Consistent marginals for the spin-1 Heisenberg chain with a field along z

Each site n ∈ ℤ has a spin Sₙ of length 1 (ħ = 1), and

H = Σₙ [Sₙ·Sₙ₊₁ − 1.5 Sᶻₙ].

Bound the ground-state energy per site, e, by requiring a cluster's density matrix to look translation invariant.

Gaps and percentages come from the printed, rounded numbers, unless stated otherwise.

On S₁S₂S₃, sharing each term equally among its copies gives

K = (1/2) (S₁·S₂ + S₂·S₃) − (1/2) (Sᶻ₁ + Sᶻ₂ + Sᶻ₃),

whose translates add up to H. The lowest sectors of K begin at −1.5 for total Sᶻ = 0 (7 states), −2 for 1 (6) and −1.5 for 2 (3). So e ≥ −2 (bounds are verified and rounded outwards). Averaged over translations, the true state has the same reduced density matrix (marginal) on S₁S₂ and S₂S₃, and minimizing ⟨K⟩ under that condition raises the bound to −1.688. To see what matters, each row below requires one more operator to have the same mean on all its copies in the cluster. Each was picked for its gain and simplicity, from up to 13 tried at that step.

operator | copies' means in the previous optimal density matrix | e ≥ | part of the full gain so far | lost if only this row is dropped (from unrounded values)
Sᶻₙ | 0.75, −0.50, 0.75 | −1.712 | 92% | 0.5%
(Sᶻₙ)² | 0.50, 0.63, 0.50 | −1.697 | 97% | 0.9%
Sᶻₙ(Sᶻₙ₊₁)² | 0.090, 0.077 | −1.695 | 98% | 1%
(Sᶻₙ)²Sᶻₙ₊₁ | 0.078, 0.098 | −1.691 | 99% | 1%

The multipliers of these conditions add terms that cancel between translates. Rounded, they give the certificate

K′ = 0.5 S₁·S₂ + 0.5 S₂·S₃ − 0.7 Sᶻ₁ − 0.1 Sᶻ₂ − 0.7 Sᶻ₃ + 0.3 (Sᶻ₁)² − 0.6 (Sᶻ₂)² + 0.3 (Sᶻ₃)² + 0.4 Sᶻ₁(Sᶻ₂)² − 0.4 Sᶻ₂(Sᶻ₃)² − 0.4 (Sᶻ₁)²Sᶻ₂ + 0.4 (Sᶻ₂)²Sᶻ₃.

On |1, 1, −1⟩, |1, 0, 0⟩, |1, −1, 1⟩, |0, 1, 0⟩, |0, 0, 1⟩, |−1, 1, 1⟩ the matrix is [[−0.9, 0.5, 0, 0, 0, 0], [0.5, −0.4, 0.5, 0.5, 0, 0], [0, 0.5, −0.7, 0, 0.5, 0], [0, 0.5, 0, −0.7, 0.5, 0], [0, 0, 0.5, 0.5, −0.4, 0.5], [0, 0, 0, 0, 0.5, −0.9]]. The lowest sectors of K′ begin at −1.553 for total Sᶻ = −1, −1.667 for 0 and −1.7052 for 1. The lowest is a root of 1000λ³ + 2000λ² + 20λ − 823. So e ≥ −1.706. The last row's −1.691 uses the multipliers before rounding, and the full −1.688 uses all the conditions, in separate certificates.

Matrix-product states of bond dimension χ give e ≤ −1.528 (χ = 2), −1.551 (χ = 4), −1.556 (χ = 8) and −1.557 (χ = 16 to 32). The best product state found has −1.281, so the correlation energy is about 0.276. The table's three lower bounds impose no condition, equal means for the terms of H, and equal marginals. The gap from the third to −1.557 is given relative to the correlation energy.

cluster | states | no condition | terms of H | marginals | gap | time
S₁S₂ | 9 | −2 | −2 | −2 | 161% | 0.3 s
S₁S₂S₃ | 27 | −2 | −1.712 | −1.688 | 47% | 0.05 s
S₁…S₄ | 81 | −1.754 | −1.649 | −1.62501 | 25% | 0.07 s
S₁…S₅ | 243 | −1.758 | −1.611 | −1.598 | 15% | 0.2 s

Hence −1.598 ≤ e ≤ −1.557. The lower bound comes from the marginals on S₁…S₅, by a separate certificate that is not printed. On S₁…S₅, operators outside H close 24% of the gap left at −1.611.

uncertified mean | optimum on 3 spins | on 5 | trial state
Sₙ·Sₙ₊₁ | −1.214 | −1.298 | −1.162
Sᶻₙ | 0.316 | 0.200 | 0.264
(Sᶻₙ)² | 0.584 | 0.587 | 0.582
Sᶻₙ(Sᶻₙ₊₁)² | 0.116 | 0.061 | 0.081
(Sᶻₙ)²Sᶻₙ₊₁ | 0.116 | 0.061 | 0.081

The optimum has entropy 0.30 bits on S₁S₂S₃ but 1.49 on S₁S₂, a drop that no translation-invariant state can have. On S₁…S₅ the drop is 1.5 bits.

With coefficient g on O = Sᶻₙ, equal marginals within S₁…S₅ and freshly optimized trial states with χ ≤ 16 give:

g | e ≥ | e ≤ | product state | gap | ⟨O⟩ at the optimum | in the trial state
−0.375 | −1.437 | −1.401 | −1.018 | 9.4% | 0.000 | 0.000
−0.75 | −1.454 | −1.421 | −1.070 | 9.4% | 0.137 | 0.100
−1.5 | −1.598 | −1.557 | −1.281 | 15% | 0.200 | 0.264
−2.25 | −1.860 | −1.821 | −1.633 | 21% | 0.400 | 0.443
−3 | −2.260 | −2.226 | −2.125 | 34% | 0.600 | 0.637